Diffusion coefficient of an exclusion process whose hops depend on four neighbours

Each site of an infinite chain is empty (0) or holds a particle (1). Strings of adjacent sites change at these rates:
001000 ⇌ 000100: 3 both ways
001001 ⇌ 000101: 3 both ways
001010 ⇌ 000110: 5 both ways
001011 ⇌ 000111: 3 both ways
011000 ⇌ 010100: 5 both ways
011001 ⇌ 010101: 5 both ways
011011 ⇌ 010111: 2 both ways
101000 ⇌ 100100: 3 both ways
101001 ⇌ 100101: 3 both ways
101010 ⇌ 100110: 5 both ways
101011 ⇌ 100111: 3 both ways
111000 ⇌ 110100: 3 both ways
111001 ⇌ 110101: 3 both ways
111010 ⇌ 110110: 2 both ways
111011 ⇌ 110111: 1 both ways
In equilibrium the sites are independent, and 0, 1 have probabilities 3/4, 1/4. Particles are conserved, so there is no gap: if nothing else is conserved, hydrodynamics predicts that a wave of small wave number k relaxes at the rate Dk². Bound the Green–Kubo coefficient D.

Bounds are rounded outwards (lower ones down, upper ones up). Percentages come from the printed bounds, and the one after “at least” is rounded down.

The density is 1/4, and the particle number's variance per site is χ = 3/16. By the Varadhan–Spohn formula, Dχ is the infimum of ΣPc(d + δG)². The sum is over the forward moves, of probability P, rate c and particle displacement d, and δG is the change in any weighted count G of local patterns. G = 0 gives Dχ ≤ (243/4096)(3) + (81/4096)(3) + (81/4096)(5) + (27/4096)(3) + (81/4096)(5) + (27/4096)(5) + (9/4096)(2) + (81/4096)(3) + (27/4096)(3) + (27/4096)(5) + (9/4096)(3) + (27/4096)(3) + (9/4096)(3) + (9/4096)(2) + (3/4096) = 2631/4096, so D ≤ 877/256.

Upper bounds. Let N count a pattern, with * for any site. Scaling one count optimally removes b²/A, where b = ΣPc·d·δG and A = ΣPc·δG². For G = N(1*11) − N(11*1), the flux Pc, in units of 1/65536, splits by (d, δG) as (1, −1): 7290, (1, 0): 31053, (1, 1): 3672, (1, 2): 81. The distinct gains from a pattern of up to 5 sites that contains no 0, alone or less its mirror image:
G | b | A | D ≤
N(1*11) | −27/1024 | 0.08926 | 3.385
N(1**11) | 351/65536 | 0.1452 | 3.425
N(1*111) | −81/65536 | 783/32768 | 3.426
N(1*11) − N(11*1) | −27/512 | 0.1722 | 3.340
N(1**11) − N(11**1) | 351/32768 | 0.1807 | 3.423
N(1*111) − N(111*1) | −81/32768 | 0.04357 | 3.426
Together, N(1*11) − N(11*1), N(1*111) − N(111*1) and N(1**11) − N(11**1) have A = [[0.1722,0.03893,−0.03378], [0.03893,0.04357,0.02642], [−0.03378,0.02642,0.1807]] and b = (−27/512, −81/32768, 351/32768). The weights −A⁻¹b = (0.394, −0.334, 0.0632) remove b·A⁻¹b, and give D ≤ 3.323.

Lower bounds. Take other reversible rates a, of either sign, on the same moves, such that forward minus backward rates in a window equal h(window less its last site) − h(window less its first). Then ΣPa·δG = 0 for every G, and Cauchy–Schwarz gives Dχ ≥ (ΣPad)²/Σ(Pa²/c).
With each rule padded to 6 sites, take a = 4 for 001000→000100, 5 for 001001→000101, 3 for 001010→000110, 2 for 001011→000111, 3 for 011000→010100, 4 for 011001→010101, −1 for 011011→010111, 5 for 101000→100100, 6 for 101001→100101, 4 for 101010→100110, 3 for 101011→100111, 2 for 111000→110100, 3 for 111001→110101, −1 for 111010→110110, −2 for 111011→110111. Then h = 4[**1**] + [**1*1] − [**11*] − 2[**111] − [*1**1] + 2[*1*1*] + 2[*1*11] − [*11**] − 2[*111*] − [1**1*] + [1*1**] + 2[11*1*] − 2[111**], where brackets test a pattern. So Dχ ≥ (87/128)²/(0.8744), and D ≥ 2.817.

Optimizing over all patterns, or all such rates, within a window:
sites | independent choices of a | D ≥ | D ≤ | seconds
2 | – | – | 3.426 | <0.01
3 | – | – | 3.426 | <0.01
4 | – | – | 3.340 | 0.01
5 | – | – | 3.323 | 0.01
6 | 3 | 2.822 | 3.317 | 0.03
7 | – | – | 3.316 | 0.2
8 | 7 | 3.250 | 3.3148 | 0.7
10 | 25 | 3.3048 | – | 1

So 3.3048 ≤ D ≤ 3.3148, a width of 0.30% of the upper bound. The uncorrelated estimate G = 0 is too high by at least 3.3%. With the same rates at other densities (a on 8 sites, G on 7):
density | bound from G = 0 | D ≥ | D ≤
1/28 | 3.130 | 3.123 | 3.124
1/10 | 3.298 | 3.258 | 3.265
1/2 | 3.063 | 2.680 | 2.931
3/4 | 2.239 | 1.879 | 2.180